An acceptor in a cubic valence band under uniaxial strain

The Luttinger parameters are γ₁ = 1, γ₂ = 0.3 and γ₃ = 0.1. With spin-3/2 matrices J, in effective atomic units, H = 0.875p² − 0.3Σ_a p_a²J_a² − 0.1Σ_(a<b) p_ap_b(J_aJ_b + J_bJ_a) − 0.25J_z² − 1/r. Enclose E, the lowest level with F_z = L_z + J_z ≡ 1/2 mod 4 and odd parity, in the 3D continuum.

Bounds, including intermediate ones, are rounded outwards (lower ones down, upper ones up); even an exact value may get a small safety margin. Gaps and percentages come from the printed numbers.

The bands' inverse masses are 0.4 and 1.6 along [001], and 0.8 and 1.2 along [111]. At p = 0 the states J_z = 3/2, 1/2, −1/2, −3/2 have energies −0.5625, −0.0625, −0.0625 and −0.5625, so the lowest edge is E₀ = −0.5625. The kinetic energy is ½p·Gp for a 12×12 matrix G, whose symmetric choice has eigenvalues 0.2315 (×4), 0.7 (×2), 1.468 (×4) and 1.9 (×2). The momenta commute, so 0.2iε_abc J_c can be added to G_ab for free, which makes them 0.4 (×6), 1.2 (×4) and 2.4 (×2).

The kinetic energy is at least 0.1995p², and the sector's lowest Coulomb level has n = 2, so E ≥ −1/(2·0.399·2²) − 0.5625 ≥ −0.8758. From above, the trial function r e^(−λr) with nℓ, m, spin = 2p, −1, 3/2 has ⟨H⟩ = 0.56λ² − 0.5λ − 0.5625, and λ = 0.45 gives E ≤ −0.6741.

To prove E ≥ ε, show that H − ε has no negative eigenvalue. For a share t of the kinetic energy, write H − ε = [t(p² + λ²)/2 − 1/r] + W. The bracket is diagonal in the Sturmians, which are Coulomb functions with the common exponent λ and ⟨1/r⟩ = 1. Its entries are tλn − 1, with n = radial nodes + ℓ + 1, so only the first few are negative. W is a sum of squares ‖Xψ‖². Projecting each Xψ on a few Sturmians can only lower it, and leaves a finite matrix (Bazley–Fox).

Now every square is projected on n ≤ N + 1 and ℓ ≤ max ℓ + 1. The upper bound is Rayleigh–Ritz's on n ≤ N, with its own λ, and both are checked in interval arithmetic.
N | max ℓ | functions | λ | t | lower | upper | gap/binding | seconds, given λ
2 | 1 | 3 | 0.85 | 0.38 | −0.704 | −0.6759 | 0.23 | 0.2
3 | 2 | 6 | 0.8 | 0.39 | −0.6922 | −0.6777 | 0.12 | 0.2
4 | 3 | 16 | 0.8 | 0.38 | −0.6869 | −0.6843 | 0.021 | 0.2
6 | 5 | 47 | 0.8 | 0.38 | −0.68589 | −0.68552 | 0.0030 | 0.2
8 | 6 | 89 | 1 | 0.24 | −0.685737 | −0.685616 | 9.8e-4 | 0.2
11 | 7 | 212 | 1.2 | 0.17 | −0.685687 | −0.6856712 | 1.3e-4 | 0.4
15 | 8 | 356 | 1.2 | 0.17 | −0.6856791 | −0.6856736 | 4.5e-5 | 0.7
19 | 9 | 690 | 1.5 | 0.1 | −0.68567672 | −0.68567618 | 4.4e-6 | 3
The binding energy obeys 0.12317618 ≤ E₀ − E ≤ 0.12317672, and relative gaps use its lower end. The earlier lower bound falls short of the best upper one by 154% (G's least eigenvalue).

At N = 11 and ε = −0.685687, W = ½p·(G − 0.17)p + diag(0.000787, 0.500787, 0.500787, 0.000787).

Keeping only the lowest angular momenta, at N = 11 and the same λ, with t searched afresh:
max ℓ | its weight in ψ at N = 19 (uncertified) | lower | upper
1 | 0.9518 | −0.707 | −0.6782
3 | 0.0457 | −0.68622 | −0.68510
5 | 0.0024 | −0.685716 | −0.685634

The best Ritz function's moments (uncertified), with the first trial's in brackets, are ⟨1/r⟩ ≈ 0.259 (0.225), ⟨r⟩ ≈ 4.95 (5.56), ⟨p²⟩ ≈ 0.290 (0.203), ⟨J_z⟩ ≈ 1.48 (1.50) and ⟨J_z²⟩ ≈ 2.22 (2.25).

Other levels, bounded the same way:
sector | level | lower | upper | level − E ≥ | ≤
F_z ≡ 3/2 mod 4, even | 1 | −1.14397 | −1.14364 | −0.45830 | −0.45796
F_z ≡ 1/2 mod 4, even | 1 | −0.7046 | −0.7012 | −0.0190 | −0.0155
F_z ≡ 3/2 mod 4, odd | 1 | −0.75083 | −0.75080 | −0.06516 | −0.06512

The sector's lowest level of H + gJ_z² is concave in g, and its slope is the mean ⟨J_z²⟩. So the chords between lower bounds at ±g and E ≤ −0.68567618 enclose that mean.
g | lower at g | lower at −g | mean ≥ | ≤
0.07 | −0.53068954 | −0.84182654 | 2.214 | 2.231
0.007 | −0.67010789 | −0.70125616 | 2.2240 | 2.2258
0.0008 | −0.68389687 | −0.68745671 | 2.2241 | 2.2257